Delsarte–Yudin bounds for 34 axes on ℝP² with the long-range repulsion −r^(3/2)

N = 34 undirected axes in ℝ³ act as classical particles. Two at an angle θ have the distance r = sin θ. The energy E sums −r^(3/2) over all 561 pairs, and E₀ is its minimum.

Bounds are rounded outwards (lower ones down, upper ones up). Gaps come from the printed bounds, and shares of the gap are rounded so that they add up.

With t = cos²θ, a pair has f(t) = −(1 − t)^(3/4). The zonal polynomials of ℝP² are P₁ = (3t − 1)/2, P₂ = (35t² − 30t + 3)/8, P₃ = (231t³ − 315t² + 105t − 5)/16, P₄ = (6435t⁴ − 12012t³ + 6930t² − 1260t + 35)/128, P₅ = (46189t⁵ − 109395t⁴ + 90090t³ − 30030t² + 3465t − 63)/256, P₆ = (676039t⁶ − 1939938t⁵ + 2078505t⁴ − 1021020t³ + 225225t² − 18018t + 231)/1024, … By the addition theorem, each structure factor S_k = 1 + (1/17) Σ_pairs P_k(t) is a sum of squares. For h = Σ c_k P_k,
E = 578 c₀ − 17 h(1) + Σ_pairs (f − h) + 17 Σ_(k≥1) c_k S_k,
so E₀ ≥ 578 c₀ − 17 h(1) if h ≤ f and c₁, c₂, … ≥ 0.

Where should h touch f? The uniform moments are ⟨t^j⟩ = 1/3, 1/5, 1/7, 1/9, 1/11, 1/13, 1/15, … If S₁ to S_m vanished, a particle's 33 partners would have Σ t^j = 34⟨t^j⟩ − 1 = 31/3, 29/5, 27/7, 25/9, 23/11, 21/13, 19/15, … up to j = m. Rule m, the Gauss or Radau quadrature for these sums, puts w partners at each root t of a polynomial. As f's derivatives are nonnegative, its Hermite interpolant there is an h ≤ f. Each has c_k ≥ 0, and proves E₀ ≥ 17 Σ w f. The last column is the rule's own 1 + Σ w P_(m+1)(t), which no real configuration can make negative. All entries are calculated from the unrounded t and w.
m | polynomial | t (w) | f(t) | lower bound | S_(m+1)
1 | 99t − 31 | 0.313 (33) | −0.7545 | −423.28 | −11
2 | t(155t − 87) | 0 (14.59), 0.561 (18.41) | −1.000, −0.5391 | −416.74 | −8.7
3 | 245t² − 195t + 18 | 0.107 (21.3), 0.689 (11.7) | −0.9190, −0.4161 | −415.548 | −6.7
4 | t(378t² − 385t + 75) | 0 (9.19), 0.262 (15.54), 0.756 (8.27) | −1.000, −0.7959, −0.3471 | −415.249 | −4.9
5 | 4389t³ − 5355t² + 1575t − 65 | 0.049 (14.8), 0.382 (11.68), 0.789 (6.52) | −0.9629, −0.6972, −0.3112 | −415.1695 | −2.6
6 | t(5577t³ − 7623t² + 2835t − 245) | 0 (6.09), 0.124 (11.55), 0.443 (9.48), 0.800 (5.88) | −1.000, −0.9055, −0.6451, −0.2988 | −415.15469 | 1.2
At m = 7, 19305t⁴ − 24024t³ + 6930t² − 35 has a root outside (0, 1). Rule 6 has S₈ = 7.7, S₉ = −3.3, S₁₀ = 0.50, S₁₁ = 0.46, S₁₂ = 0.73.

For an explicit h of degree 5, round the nodes to 0.05, 0.05, 0.4, 0.4, 0.8, 0.8 (doubled where h is tangent). Calculated unrounded and shown to 7 decimals, f's divided differences are
order 0: −0.9622606, −0.9622606, −0.6817316, −0.6817316, −0.2990698, −0.2990698
order 1: 0.7596794, 0.8015114, 0.8521645, 0.9566547, 1.1215116
order 2: 0.1195199, 0.1447233, 0.2612253, 0.4121423
order 3: 0.0720098, 0.1553361, 0.3772925
order 4: 0.1111017, 0.2959419
order 5: 0.2464536
h = −0.9622606 + 0.7596794(t − 0.05) + 0.1195199(t − 0.05)² + 0.0720098(t − 0.05)²(t − 0.4) + 0.1111017(t − 0.05)²(t − 0.4)² + 0.2464536(t − 0.05)²(t − 0.4)²(t − 0.8)
= −1.0000522 + 0.7524355t + 0.058209t² + 0.2092299t³ − 0.3078694t⁴ + 0.2464536t⁵
= −0.7195114 + 0.5963001 P₁ + 0.0579043 P₂ + 0.0168606 P₃ + 0.0054867 P₄ + 0.001366 P₅.
Here f − h = (t − 0.05)²(t − 0.4)²(t − 0.8)² f⁽⁶⁾(ξ)/720 ≥ 0, h(1) = −0.0415937 and E₀ ≥ −415.171.

Rule 6 violates S₉ ≥ 0. Linear programs go further, with h ≤ f proved in interval arithmetic.
degree | k > 6 held at S_k ≈ 0 | nearest shells t (w) with w ≥ 0.01, uncertified | lower bound | next S_k ≤ −0.002 (k ≤ 22) | seconds
9 | 9 | 0.148 (9.97), 0.451 (9.06), 0.801 (5.82) | −415.15395 | S₁₀ = −3.1 | 0.06
10 | 9, 10 | 0.231 (5.45), 0.467 (8.05), 0.802 (5.74) | −415.15313 | S₁₁ = −2.5 | 0.06
11 | 9, 10, 11 | 0.333 (4.96), 0.495 (6), 0.803 (5.65) | −415.15250 | S₁₂ = −1.4 | 0.06
12 | 9, 10, 11, 12 | 0.378 (5.85), 0.518 (4.32), 0.804 (5.61) | −415.15226 | S₁₅ = −1.2 | 0.07
22 | 9, 10, 11, 12, 15, 18, 19 | 0.384 (5.9), 0.52 (4.13), 0.804 (5.6) | −415.15224 | – | 0.1

The best of 1000 numerical descents has, numerically, the point group D3d, 9 kinds of site and the Delaunay coordinations 5 (×6), 6 (×28), with t from 3×10⁻⁵ to 0.842. Its verified energy gives −415.15224 ≤ E₀ ≤ −415.14697. Random positions average −403.29, so the correlation energy (the amount that the upper bound saves) is 11.86. Relative to the correlation energy, the gap is 69% at degree 1, 13% at 2, 3.4% at 3, 0.86% at 4, 0.19% at 5, 0.065% at 6, 0.059% at 9, 0.052% at 10, 0.047% at 11, 0.045% at 12 and 0.044% at 22.

Of the remaining gap of 0.00527, Σ (f − h) supplies 50.4% (all shares are uncertified, and from unrounded values). Here the trial's pairs are assigned to the relaxed optimum's nearest shell in t:
r | partners, relaxed | partners, trial | share of gap
0.443 | 5.60 | 5.82 | 47.0%
0.692 | 4.13 | 3.35 | 3.1%
0.785 | 5.90 | 6.53 | 0.2%
0.909 | 3.84 | 3.18 | 0.1%
0.935 | 3.96 | 2.82 | under 0.1%
0.975 | 4.99 | 7.41 | under 0.1%
0.999 | 4.58 | 3.88 | under 0.1%
The S_k supply 49.6%, with 13.1% from those that the next table leaves out. Forbidding P_k at degree 22 adds the last column to the relative gap. A 0 means zero within the solvers' tolerance.
k | c_k | relaxed S_k | trial S_k | share of gap | loss
1 | 0.597 | 0 | 5.8×10⁻⁸ | under 0.1% | 1000%
2 | 0.0585 | 0 | 8.9×10⁻⁵ | 1.7% | 55%
4 | 0.00613 | 0 | 0.0024 | 4.8% | 2.6%
5 | 0.00195 | 0 | 0.012 | 7.6% | 0.65%
6 | 0.000415 | 0 | 0.014 | 1.9% | 0.13%
7 | 0 | 2.3 | 3.2 | 0% | 0
8 | 0 | 4.4 | 2.4 | 0% | 0
9 | 6.76×10⁻⁵ | 0 | 0.67 | 14.6% | 0.013%
11 | 4.76×10⁻⁵ | 0 | 0.38 | 5.9% | 0.0063%

No slack term can exceed the gap, so a ground state has every r ≥ 0.23 (by interval bounds on the last f − h; the trial's least is 0.397) and S₁ ≤ 0.00527/(17c₁) ≤ 0.00052.